A Landau-level droplet of five spin-polarized fermions at L = 25 with dipolar repulsion: bounds from smaller clusters

Five spin-polarized fermions in the plane are restricted to one Landau level, with orbitals of angular momentum 0, 1, 2, … and total angular momentum L = 25, which leaves 84 states. A pair of relative angular momentum m (odd) has the energy V_m = 2(2m − 3)!!/(2m)!!, which is 1/r³ in the lowest level, scaled. Bound the least interaction energy E.

Bounds are rounded outwards (lower ones down, upper ones up), the certificate's constant down, and the first term of each S(x) up. Gaps come from the printed numbers.

The energy is Σ V_m n_m, where n_m ≥ 0 is the mean number of pairs with that m, so conditions on the n_m bound it from below. The m of the 10 pairs sum to 5/2 times the part of L that isn't in the centre of mass, so Σ m n_m ≤ 5·25/2 = 62.5, a mean m ≤ 25/4. The optimum, on the convex hull of V_m, is n₅ = 3.75 and n₇ = 6.25, with V₅ = 7/128 and V₇ = 33/1024, so E ≥ 3.75·(7/128) + 6.25·(33/1024) → 0.40.

The guiding-centre structure factor at wave number √x is a mean square. Averaged over directions, that says S(x) = 2.5 exp(x/2) + Σ n_m L_m(x) ≥ 0, with Laguerre's L_m. With the first term rounded up, that optimum has S(0.5) ≈ 3.22 + 3.75·(−0.446) + 6.25·(−0.518) ≈ −1.7. Imposing it at 19 points up to x = 5 gives 0.63, at n₃ ≈ 2.59, n₅ ≈ 5.20 and n₁₃ ≈ 2.21 (rounded afterwards). The rounded certificate is V_m ≥ 0.2208 − 0.0169 m + 0.153 L_m(0.6) for m = 1, 3, …, 25, so E ≥ 10·0.2208 − 0.0169·62.5 − 0.153·3.38 ≥ 0.63.

Clusters give another bound. Let e_k(M) be the least energy of k particles with angular momentum M. Any k of the five have the same energy per pair as the whole, and a mean internal M ≤ 25(k − 1)/4, so the lower convex hull of e_k over all M ≤ 25 bounds that energy. Only M near the mean are listed, but the hull also takes in the others, bounded by diagonalization or by the hull for k − 1.
k = 3, mean M ≤ 25/2: for M = 8 to 17, e₃ ≥ 0.8276, 0.252, 0.252, 0.2473, 0.1508, 0.1508, 0.1508, 0.1009, 0.1009, 0.1009. The hull rests on M = 12 and 15, so E ≥ (10/3)·[(5/6)·0.1508 + (1/6)·0.1009] ≥ 0.47.
k = 4, mean M ≤ 75/4: for M = 14 to 23, e₄ ≥ 0.914, 0.914, 0.914, 0.914, 0.4062, 0.4062, 0.3938, 0.3708, 0.2854, 0.2854. The hull rests on M = 18 and 22, so E ≥ (10/6)·[(13/16)·0.4062 + (3/16)·0.2854] ≥ 0.63.

From above, the best single configuration, in the orbitals 3, 4, 5, 6, 7, has n₁, n₃, …, n₁₅ ≈ 1.68, 1.64, 1.49, 1.79, 1.88, 1.10, 0.42, 0 and, from all its unrounded n_m, E ≤ 2.10. Diagonalization gives 0.42, 3.85, 1.61, 0.98, 1.05, 1.02, 0.67, 0.28 and E ≤ 1.08.
bound | largest matrix | E ≥ | gap/1.08 | time
pairs | 1 | 0.40 | 63% | –
pairs and S(x) | 1 | 0.63 | 42% | 3 ms
k = 3 | 24 | 0.47 | 56% | 10 ms
k = 4 | 94 | 0.63 | 42% | 20 ms

For L = 22 to 27, the best of these methods, rerun at each L, put E in [0.99, 1.65], [0.83, 1.65], [0.67, 1.65], [0.63, 1.08], [0.60, 1.08], [0.56, 1.06].